A bulk donor with Rashba coupling

In effective atomic units, H = ½p² + 0.4(σ_xp_y − σ_yp_x) − 1/r, with Pauli matrices σ. Enclose E, the lowest level with J_z = L_z + σ_z/2 = 3/2 and even parity in z, in the 3D continuum.

Bounds are rounded outwards (lower ones down, upper ones up). Gaps and percentages come from the printed numbers.

Without the attraction, H₀ has the lowest band ½p² − √((0.4p_y)² + (0.4p_x)²). Its minimum is at |p| = 0.4, where the energy is E₀ = −0.4²/2 = −0.08.

Absorbing the coupling into a matrix gauge field costs at most (0.16 + 0.16)/2, so the diamagnetic inequality gives E ≥ −0.5 − 0.16 = −0.66. Giving 0.275p² to the attraction puts its lowest level in this sector, n = 2, at −0.125/0.55. Then the band of H₀ − 0.275p² starts at −0.4²/0.9 = −8/45. Together, E ≥ −0.4051. From above, the trial function r e^(−λr) with nℓ, m, spin = 2p, 1, ↑ has ⟨H⟩ = 0.5λ² − 0.5λ, and λ = 0.5 gives E ≤ −0.125.

To prove E ≥ ε, show that H − ε has no negative eigenvalue. For a share t of the kinetic energy, write H − ε = [t(p² + λ²)/2 − 1/r] + W. The bracket is diagonal in the Sturmians, which are Coulomb functions with the common exponent λ and ⟨1/r⟩ = 1. Its entries are tλn − 1, with n = radial nodes + ℓ + 1, so only the first few are negative. If W ≥ 0, then W ≥ WP(PWP)⁻¹PW for any projector P (Aronszajn), and with P on a few Sturmians that leaves a finite matrix. For one function φ, with w = ⟨s, Wφ⟩ on each Sturmian s, the determinant changes sign, so that one negative eigenvalue is lifted, if ⟨φ, Wφ⟩ + Σw²/(tλn − 1) < 0. Sturmians left out of a table have w = 0.

Take t = 0.512, λ = 0.8 and ε = −0.331. Then the band of H₀ − 0.256p² starts at −0.4²/0.976 = −10/61. That is at least ε + tλ²/2 = −0.16716, so W ≥ 0. For the single Sturmian φ with nℓ, m, spin = 2p, 1, ↑,
  Wφ = [0.7808/r + 0.011 + 0.4(σ_xp_y − σ_yp_x)]φ.
The table has each operator's element between s and φ at λ = 1. By scaling, w is their sum with the weights 0.011/0.8 = 0.01375 and 0.4, plus 0.7808 for s = φ.
s (nℓ, m, spin) | overlap | σ_xp_y − σ_yp_x | w | tλn − 1 | w²/(tλn − 1)
2p, 1, ↑ | 2 | 0 | 0.80830 | −0.1808 | −3.6137
3p, 1, ↑ | −1 | 0 | −0.013750 | 0.2288 | 8.26e-4
3d, 2, ↓ | 0 | −2 | −0.80000 | 0.2288 | 2.7972
The last column and ⟨φ, Wφ⟩ = 0.80830 add up to −0.0074 < 0. That lifts the bracket's only negative entry, so E ≥ −0.331.

A mixture φ = Σ c·s does better, at t = 0.47, λ = 0.8 and ε = −0.303. Then the band of H₀ − 0.235p² starts at −0.4²/1.06 = −8/53. That covers ε + tλ²/2 = −0.1526. With ⟨X⟩ for ⟨s, Xφ⟩ at λ = 0.8,
  w = ⟨s, Wφ⟩ = 0.424·n·c − 0.017⟨1⟩ + 0.4⟨σ_xp_y − σ_yp_x⟩.
s (nℓ, m, spin) | c | ⟨1⟩ | ⟨σ_xp_y − σ_yp_x⟩ | w | tλn − 1 | w²/(tλn − 1)
2p, 1, ↑ | 20 | 50.00 | −22.00 | 7.310 | −0.248 | −215.5
3p, 1, ↑ | 0 | −25.00 | 0 | 0.4250 | 0.128 | 1.411
3d, 2, ↓ | 11 | 41.25 | −40.00 | −2.709 | 0.128 | 57.33
4p, 1, ↑ | 0 | 0 | 6.957 | 2.783 | 0.504 | 15.37
4d, 2, ↓ | 0 | −16.84 | 0 | 0.2863 | 0.504 | 0.16
4f, 1, ↑ | 0 | 0 | −8.521 | −3.408 | 0.504 | 23.04
Here Σ cw = 116.4 and the last column sums to −118.2. Their total is negative, so E ≥ −0.303.

Now P takes all Sturmians with n ≤ N. The upper bound is Rayleigh–Ritz's in the same shells, with its own λ, and both are checked in interval arithmetic.
N | functions | λ | t | lower | upper | gap/binding | seconds, given λ
2 | 1 | 0.8 | 0.512 | −0.331 | −0.12 | 0.98 | 0.009
3 | 3 | 0.8 | 0.47 | −0.3022 | −0.284 | 0.085 | 0.008
4 | 6 | 0.75 | 0.49 | −0.2957 | −0.2916 | 0.019 | 0.008
6 | 15 | 0.75 | 0.489 | −0.294447 | −0.294374 | 3.4e-4 | 0.01
8 | 28 | 0.75 | 0.489 | −0.29442714 | −0.29442614 | 4.7e-6 | 0.01
11 | 55 | 0.75 | 0.48 | −0.2944268799 | −0.2944268787 | 5.6e-9 | 0.01
The binding energy obeys 0.2144268787 ≤ E₀ − E ≤ 0.2144268799, and relative gaps use its lower end. The earlier lower bounds fall short of the best upper one by 170% (diamagnetic inequality), 52% (shared kinetic energy), 17% (one-function projection) and 4.0% (mixture).

Perturbation theory from −1/8 adds −0.32 (ℓ = 2) at second order. Its total, −0.445, is below the best lower bound by 70% of the binding energy.

Keeping only the lowest angular momenta, at N = 6 and the same λ, with t searched afresh:
max ℓ | its weight in ψ at N = 11 (uncertified) | lower | upper
1 | 0.5858 | −0.333 | −0.12
2 | 0.3870 | −0.3007 | −0.2880
3 | 0.0214 | −0.29531 | −0.2927
4 | 0.0053 | −0.294525 | −0.29426

The best Ritz function's moments (uncertified), with the first trial's in brackets, are ⟨1/r⟩ ≈ 0.326 (0.250), ⟨r⟩ ≈ 3.72 (5.00), ⟨σ_xp_y − σ_yp_x⟩ ≈ −0.658 (0) and ⟨σ_z⟩ ≈ 0.215 (1.00).

Varying a factor on the coupling:
factor | E₀ | binding at least | at most
0.3 | −0.0072 | 0.14189 | 0.14190
0.7 | −0.0392 | 0.18294 | 0.18295
1 | −0.08 | 0.21442 | 0.21443
1.4 | −0.1568 | 0.25459 | 0.25461

The sector's lowest level of H + g(σ_xp_y − σ_yp_x) is concave in g, and its slope is the mean ⟨σ_xp_y − σ_yp_x⟩. So the chords between lower bounds at ±g and E ≤ −0.2944268787 enclose that mean.
g | lower at g | lower at −g | mean ≥ | ≤
0.1 | −0.3648157914 | −0.2332419450 | −0.704 | −0.611
0.01 | −0.3010555888 | −0.2878899332 | −0.6629 | −0.6536
0.001 | −0.2950856253 | −0.2937690521 | −0.65875 | −0.65782